Moment hierarchy for a Kitaev–Heisenberg-type model on the honeycomb lattice, K = (1, 1), J = −0.1

Spins 1/2 with Pauli matrices σ = (X, Y, Z) sit on the infinite honeycomb lattice. Its 2D cell has four sites (A1 to A4), and A2(1,0) is A2 shifted by (1,0) cells. Each cell's six bonds form two symmetry classes:
class 1, K₁ = 1: x-bonds A1–A2(1,0), A3–A4(−1,0); y-bonds A1–A2, A3–A4 (making chains)
class 2, K₂ = 1: z-bonds A1–A4(0,−1), A2–A3 (making dimers)
H = Σ K σᵞᵢσᵞⱼ + J Σ σᵢ·σⱼ counts each bond once, with J = −0.1. Here γ is the bond's own axis. Bound the ground-state energy per site, e.

Bounds and proved ranges are rounded outwards (lower ends down, upper ends up). Gaps and percentages come from the printed numbers.

Let k₁, k₂ be the means of ⟨σᵞσᵞ⟩ over each class and c₁, c₂ those of ⟨σ·σ⟩ over each class. Then e = k₁ + 0.5 k₂ − 0.1 c₁ − 0.05 c₂. A symmetry that permutes the bonds' axes permutes X, Y and Z with them, by a rotation that includes time reversal if the permutation is odd. One bond is diagonal in Bell states, with levels −0.7, −1.1, 0.9, 0.9. Term by term, e ≥ −(3/2) × 1.1 = −1.6500.

Any state bounds e from above. These repeat a unit along the given cell vectors, perhaps with commuting or disjoint gates on top, so that interval arithmetic can evaluate them on the infinite lattice.
optimized unit | repeated by | e ≤
four unentangled spins | (1,0) (0,1) | −0.55 + 10⁻⁶
four spins with 6 commuting gates exp(−iθSᶻSᶻ), one a bond, in local axes | (1,0) (0,1) | −0.7749
one 16-site cluster | (2,1) (2,−1) | −0.7678
one 16-site cluster joined by four 4-site gates | (2,0) (0,2) | −0.8038

The matrix ⟨P†Q⟩ over any list of operators is positive semidefinite in every state. A ground state averaged over symmetries keeps its energy, so entries can be equated under translations and 8 point operations, and many vanish or coincide by spin symmetries and time reversal. Optimizing over the remaining entries, or moments, is a semidefinite program, whose dual certificate is verified in interval arithmetic. The list is centred on A1, with 1 included, and reach is the sum of an operator's sites' distances from the centre, in bonds. For example, with A1, A2(1,0), A2, A4(0,−1) as sites 0 to 3, the matrix's real part includes
P \ Q | X₀ | X₁ | X₂ | iZ₀Y₂ | iZ₀Y₃
X₀ | 1 | k₁ | ⟨X₀X₂⟩ | k₁ | ⟨Y₀Y₃⟩
X₁ | k₁ | 1 | ⟨X₁X₂⟩ | 0 | 0
X₂ | ⟨X₀X₂⟩ | ⟨X₁X₂⟩ | 1 | −⟨Z₀Z₂⟩ | 0
iZ₀Y₂ | k₁ | 0 | −⟨Z₀Z₂⟩ | 1 | ⟨Y₂Y₃⟩
iZ₀Y₃ | ⟨Y₀Y₃⟩ | 0 | 0 | ⟨Y₂Y₃⟩ | 1

rung | operators added (how many) | moments | e ≥ | relative gap to −0.8038 | uncertified k₁, k₂, c₁, c₂ | seconds
1 | X, Y, Z to reach 1 (12); H's own bond strings to reach 1 (9) | 10 | −0.9527 | 19% | −0.58, −0.58, 0.58, 0.58 | <0.1
2 | X, Y, Z to reach 3 (57); H's own bond strings to reach 5 (63) | 307 | −0.9527 | 19% | −0.58, −0.58, 0.58, 0.58 | <0.1
3 | other Pauli strings on bonds to reach 3 (54) | 419 | −0.8919 | 11% | −0.55, −0.55, 0.43, 0.41 | 0.1
4 | products of spins two steps apart to reach 2 (81) | 980 | −0.8797 | 9.4% | −0.55, −0.55, 0.41, 0.40 | 0.5
5 | three-spin products to reach 3 (243) | 1327 | −0.8650 | 7.6% | −0.53, −0.53, 0.42, 0.42 | 1
6 | X, Y, Z to reach 5 (138); H's own bond strings to reach 9 (171); other Pauli strings on bonds to reach 7 (216); products of spins two steps apart to reach 4 (243) | 6614 | −0.8510 | 5.9% | −0.53, −0.53, 0.40, 0.42 | 39
Three-spin products live on connected triples.

Starting from rung 5's −0.8650, each group of operators is either dropped or extended by one shell, and the extensions' gains were used to choose rung 6:
operators | e ≥ if dropped | next reach (how many) | moments | e ≥ if extended
X, Y, Z | −0.8662 | 4 (93) | 1846 | −0.8637
H's own bond strings | −0.8653 | 7 (108) | 1819 | −0.8627
other Pauli strings on bonds | −0.8662 | 5 (126) | 1799 | −0.8613
products of spins two steps apart | −0.8662 | 4 (243) | 2957 | −0.8612
three-spin products | −0.8797 | 5 (324) | 2963 | −0.8644
Dropping three-spin products costs most, 0.0147 or 24% of that rung's gap. Adding other Pauli strings on bonds gained 0.0608 at first, but only 0.0012 of that is lost by dropping them now.

Rung 6 raises the −1.6500 found by hand to −0.8510, with a separate certificate that isn't printed. So −0.8510 ≤ e ≤ −0.8038, which is 0.2538 to 0.3010 below the unentangled state's −0.55. Diagonalizing 16 sites with periods (2,1) (2,−1) gives an uncertified −0.8384. Minimizing and maximizing a mean under rung 5 and e ≤ −0.8038 bounds it too.
symmetry-averaged mean | rung 6, uncertified | best trial state | proved range
k₁ | −0.527 | −0.516 | −0.651 to −0.313
k₂ | −0.525 | −0.454 | −0.840 to −0.176
c₁ | 0.401 | 0.263 | not run
c₂ | 0.423 | 0.698 | −1.111 to 0.996

At other values of J, rung 5 and a state with commuting gates, its repeating unit and angles chosen afresh for each row, give these bounds, beside the rung's uncertified means:
J | e ≥ | e ≤ | relative gap | k₁ | k₂ | c₁ | c₂
−0.7 | −1.3112 | −1.1781 | 11% | −0.50 | −0.50 | 0.54 | 0.54
−0.5 | −1.1539 | −1.0382 | 11% | −0.51 | −0.51 | 0.51 | 0.51
−0.3 | −1.0038 | −0.9021 | 11% | −0.52 | −0.52 | 0.49 | 0.49
0.1 | −1.0255 | −0.9182 | 12% | −0.54 | −0.54 | −1.48 | −1.48
0.3 | −1.4776 | −1.3261 | 11% | −0.53 | −0.53 | −1.52 | −1.52
0.7 | −2.3945 | −2.1518 | 11% | −0.52 | −0.52 | −1.53 | −1.53